A donor in a parabolic dot

The confinement has ω_x = 0.5, ω_y = 1 and ω_z = 2. In effective atomic units and without spin, H = ½p² + 0.125x² + ½y² + 2z² − 1/r. Enclose E, the lowest level with odd parity under x → −x, odd parity under y → −y and odd parity under z → −z, in the 3D continuum.

Bounds, including intermediate ones, are rounded outwards (lower ones down, upper ones up). Gaps and percentages come from the printed numbers.

Expanded, H = H₀ − 1/r with H₀ = ½p² + 0.125x² + ½y² + 2z². Its normal modes have Ω = 0.5 along x, with one quantum of 0.5 for the odd parity; Ω = 1 along y, with one quantum of 1 for the odd parity; Ω = 2 along z, with one quantum of 2 for the odd parity. So its spectrum in the sector starts at E₀ = 5.25.

Dropping the harmonic terms leaves the Coulomb level n = 4, so E ≥ −1/32. Giving 0.05p² to the attraction puts its level n = 4 at −0.03125/0.1. Then H₀ − 0.05p² starts at 5.25·√0.9 ≥ 4.9805. Together, E ≥ 4.6680. From above, the trial function r³ e^(−λr) with nℓ, abs(m) = 4f, 2 has ⟨H⟩ = 0.5λ² − 0.25λ + 19.6875/λ², and λ = 2.6 gives E ≤ 5.6424.

To prove E ≥ ε, show that H − ε has no negative eigenvalue. For a share t of the kinetic energy, write H − ε = [t(p² + λ²)/2 − 1/r] + W. The bracket is diagonal in the Sturmians, which are Coulomb functions with the common exponent λ and ⟨1/r⟩ = 1. Its entries are tλn − 1, with n = radial nodes + ℓ + 1, so only the first few are negative. If W ≥ 0, then W ≥ WP(PWP)⁻¹PW for any projector P (Aronszajn), and with P on a few Sturmians that leaves a finite matrix. For one function φ, with w = ⟨s, Wφ⟩ on each Sturmian s, the determinant changes sign, so that one negative eigenvalue is lifted, if ⟨φ, Wφ⟩ + Σw²/(tλn − 1) < 0. Sturmians left out of a table have w = 0.

Take t = 0.075, λ = 3 and ε = 4.711. Then H₀ − 0.0375p² starts at 5.25·√0.925 ≥ 5.0492. That is at least ε + tλ²/2 = 5.0485, so W ≥ 0. For the single Sturmian φ with nℓ, abs(m) = 4f, 2,
  Wφ = [11.1/r − 9.211 + 0.125x² + ½y² + 2z²]φ.
The table has each operator's element between s and φ at λ = 1. By scaling, w is their sum with the weights −9.211/3 ≈ −3.0703, 0.125/3³ ≈ 0.0046296, 0.5/3³ ≈ 0.018519 and 2/3³ ≈ 0.074074, plus 11.1 for s = φ.
s (nℓ, abs(m)) | overlap | x² | y² | z² | w | tλn − 1 | w²/(tλn − 1)
4f, 2 | 4 | 30 | 30 | 30 | 1.735 | −0.1 | −30.10
5f, 2 | −√2 | −45√2/2 | −45√2/2 | −45√2/2 | 1.248 | 0.125 | 12.46
6f, 2 | 0 | 15 | 15 | 15 | 1.458 | 0.35 | 6.074
6h, 4 | 0 | 6√15 | −6√15 | 0 | −0.3228 | 0.35 | 0.2977
6h, 2 | 0 | −6√5 | −6√5 | 12√5 | 1.677 | 0.35 | 8.035
7f, 2 | 0 | −√30/2 | −√30/2 | −√30/2 | −0.2663 | 0.575 | 0.1233
7h, 4 | 0 | −3√5 | 3√5 | 0 | 0.09317 | 0.575 | 0.015
7h, 2 | 0 | √15 | √15 | −2√15 | −0.4841 | 0.575 | 0.4076
The last column and ⟨φ, Wφ⟩ = 1.735 add up to −0.95 < 0. That lifts the bracket's only negative entry, so E ≥ 4.711.

Now P takes all Sturmians with n ≤ N. The upper bound is Rayleigh–Ritz's in the same shells, with its own λ, and both are checked in interval arithmetic.
N | functions | λ | t | lower | upper | gap/binding | seconds, given λ
4 | 1 | 2.9 | 0.078 | 4.713 | 5.65 | 1.9 | 0.01
5 | 2 | 3.5 | 0.061 | 4.713 | 5.44 | 1.4 | 0.01
6 | 5 | 3 | 0.0716 | 4.735 | 4.96 | 0.45 | 0.01
8 | 14 | 3 | 0.0707 | 4.7423 | 4.801 | 0.12 | 0.02
10 | 30 | 4 | 0.0472 | 4.7468 | 4.763 | 0.032 | 0.02
13 | 70 | 4 | 0.04708 | 4.74828 | 4.7499 | 0.0032 | 0.05
17 | 168 | 5 | 0.03311 | 4.748410 | 4.748473 | 1.3e-4 | 0.2
23 | 440 | 6 | 0.02429 | 4.7484393 | 4.7484428 | 7.0e-6 | 2
The binding energy obeys 0.5015572 ≤ E₀ − E ≤ 0.5015607, and relative gaps use its lower end. The earlier lower bounds fall short of the best upper one by 953% (free atom), 16% (shared kinetic energy) and 7.5% (one-function projection). For a host like ZnO (mass 0.27, permittivity 8) the energy unit is 115 meV, so this level lies about 57.7 meV below E₀.

Keeping only the lowest angular momenta, at N = 17 and the same λ, with t searched afresh:
max ℓ | its weight in ψ at N = 23 (uncertified) | lower | upper
3 | 0.7577 | 4.703 | 5.36
5 | 0.2008 | 4.739 | 4.89
7 | 0.0354 | 4.7465 | 4.780
9 | 0.0053 | 4.74802 | 4.7546
11 | 7.3e-4 | 4.74832 | 4.7496

The best Ritz function's moments (uncertified), with the first trial's in brackets, are ⟨1/r⟩ ≈ 0.516 (0.650), ⟨x²⟩ ≈ 2.55 (1.11), ⟨y²⟩ ≈ 1.42 (1.11) and ⟨z²⟩ ≈ 0.737 (1.11).

Other levels, bounded the same way:
sector | level | lower | upper | level − E ≥ | ≤
even in x, even in y, even in z | 1 | 0.41344 | 0.41347 | −4.33501 | −4.33496
even in x, even in y, odd in z | 1 | 2.86314 | 2.86315 | −1.88531 | −1.88528
odd in x, even in y, even in z | 1 | 1.56883 | 1.56884 | −3.17962 | −3.17959

Varying a factor on the confining frequencies:
factor | E₀ | binding at least | at most
0.3 | 1.575 | 0.28130 | 0.28131
0.7 | 3.675 | 0.42199 | 0.42201
1 | 5.25 | 0.50155 | 0.50157
1.4 | 7.35 | 0.59080 | 0.59083